Quantum free energy of a three-particle Fermi–Pasta–Ulam chain at T = 1

With ħ and Boltzmann's constant 1, H = (p_x² + p_y² + p_z²)/2 + V on the whole of space, and V = x² − xy + y² − yz + z² + (1/2)x⁴ + (1/2)(x − y)⁴ + (1/2)(y − z)⁴ + (1/2)z⁴. Bound F = −T ln Z, where Z = tr e^(−H/T).

Bounds are rounded outwards (lower ones down, upper ones up), and the gaps between them come from the printed numbers, unless stated otherwise.

Expanded, V = x⁴ − 2x³y + 3x²y² − 2xy³ + y⁴ − 2y³z + 3y²z² − 2yz³ + z⁴ + x² − xy + y² − yz + z².

Take a Gaussian state centred at 0 with covariances [8/25, 4/25, 2/25; 4/25, 2/5, 4/25; 2/25, 4/25, 8/25] in position and [7/5, −1/5, 0; −1/5, 7/5, −1/5; 0, −1/5, 7/5] in momentum. By Wick, ⟨x⁴⟩ = 192/625, ⟨x³y⟩ = 96/625, ⟨x²y²⟩ = 112/625, ⟨xy³⟩ = 24/125, ⟨y⁴⟩ = 12/25, ⟨y³z⟩ = 24/125, ⟨y²z²⟩ = 112/625, ⟨yz³⟩ = 96/625, ⟨z⁴⟩ = 192/625, ⟨x²⟩ = 8/25, ⟨xy⟩ = 4/25, ⟨y²⟩ = 2/5, ⟨yz⟩ = 4/25 and ⟨z²⟩ = 8/25, so ⟨H⟩ = 21/10 + 192/625 − 192/625 + 336/625 − 48/125 + 12/25 − 48/125 + 336/625 − 192/625 + 192/625 + 8/25 − 4/25 + 2/5 − 4/25 + 8/25 = 4509/1250. The covariances' product has eigenvalues (n + ½)² = (62 − 18√2)/125, 42/125, (62 + 18√2)/125, and those Bose occupations give the entropy S = Σ[(n + 1)ln(n + 1) − n ln n] ≈ 1.21018. Any state has ⟨H⟩ − TS ≥ F (Gibbs–Bogoliubov), so F ≤ 2.3971.

Oscillator states |n,m,l⟩ of frequencies 5/2, 5/2 and 5/2 have ⟨H⟩ = (6/25)n² + (12/25)nm + (6/25)m² + (12/25)ml + (6/25)l² + (213/100)n + (237/100)m + (213/100)l + 123/40, whose lowest values are 3.075, 5.445, 5.445, 5.685, 7.815, 8.295, 8.295. By Peierls's inequality their Boltzmann factors sum to at most Z, so all those with n, m, l ≤ 9 together give F ≤ 2.8171.

From below, V = 2x² − 2xy + 2y² − 2yz + 2z² − 1/2 + P with P = (1/2)(x² − 1/2)² + (1/2)(x² − 2xy + y² − 1/2)² + (1/2)(y² − 2yz + z² − 1/2)² + (1/2)(z² − 1/2)² ≥ 0. Dropping P lowers every level, and leaves a harmonic well with floor −1/2, Hessian [4, −2, 0; −2, 4, −2; 0, −2, 4] and ω² = 4 − 2√2, 4, 4 + 2√2. The floor plus Σ T ln(2 sinh(ω/2T)), about −0.5000 + 0.1275 + 0.8546 + 1.2304, gives F ≥ 1.7125.

Another split, picked for its gap in a larger basis, is V = (11/3)x² − (11/3)xy + (11/3)y² − (11/3)yz + (11/3)z² − 32/9 + P with P = (1/2)(x² − 4/3)² + (1/2)(x² − 2xy + y² − 4/3)² + (1/2)(y² − 2yz + z² − 4/3)² + (1/2)(z² − 4/3)². Now keep P, and let Π project on the harmonic well's states of few quanta. The levels of ΠHΠ bound F from above. Replacing P by the smaller PΠ(ΠPΠ)⁻¹ΠP (Bazley–Fox) bounds it from below, and changes only finitely many harmonic levels, so the rest sum exactly. Gaps are relative to the estimated mean energy above V's minimum, Δ ≈ 3.66.
quanta | states | F ≥ | F ≤ | gap/Δ | time
1 | 4 | 1.788 | 2.516 | 20% | <0.01 s
2 | 10 | 2.182 | 2.404 | 6.1% | 0.01 s
3 | 20 | 2.302 | 2.377 | 2.0% | 0.02 s
4 | 35 | 2.336 | 2.362 | 0.71% | 0.02 s
6 | 84 | 2.3487 | 2.3517 | 0.082% | 0.07 s
8 | 165 | 2.34997 | 2.35034 | 0.010% | 0.2 s
11 | 364 | 2.350105 | 2.350123 | 0.00049% | 1 s
14 | 680 | 2.3501105 | 2.3501116 | 3.0×10⁻⁵% | 4 s
With 35 states the first levels lie in [2.8276, 2.8281], [4.02, 4.06], [5.12, 5.17], [5.32, 5.37], [5.93, 5.98], [6.56, 6.61], [6.67, 6.78]. With the first split, 84 states would leave an unrounded gap of 0.29% of Δ.

These are the bounds on F over a range of temperatures, with each simple method's parameters chosen anew.
T | harmonic: F ≥ | 680 states | Gaussian: F ≤ | Peierls: F ≤
2 | −0.832 | [0.285, 0.286] | 0.405 | 1.196
1 | 1.712 | [2.350, 2.351] | 2.398 | 2.818
1/2 | 2.300 | [2.776, 2.777] | 2.802 | 3.064
1/4 | 2.385 | [2.825, 2.826] | 2.849 | 3.072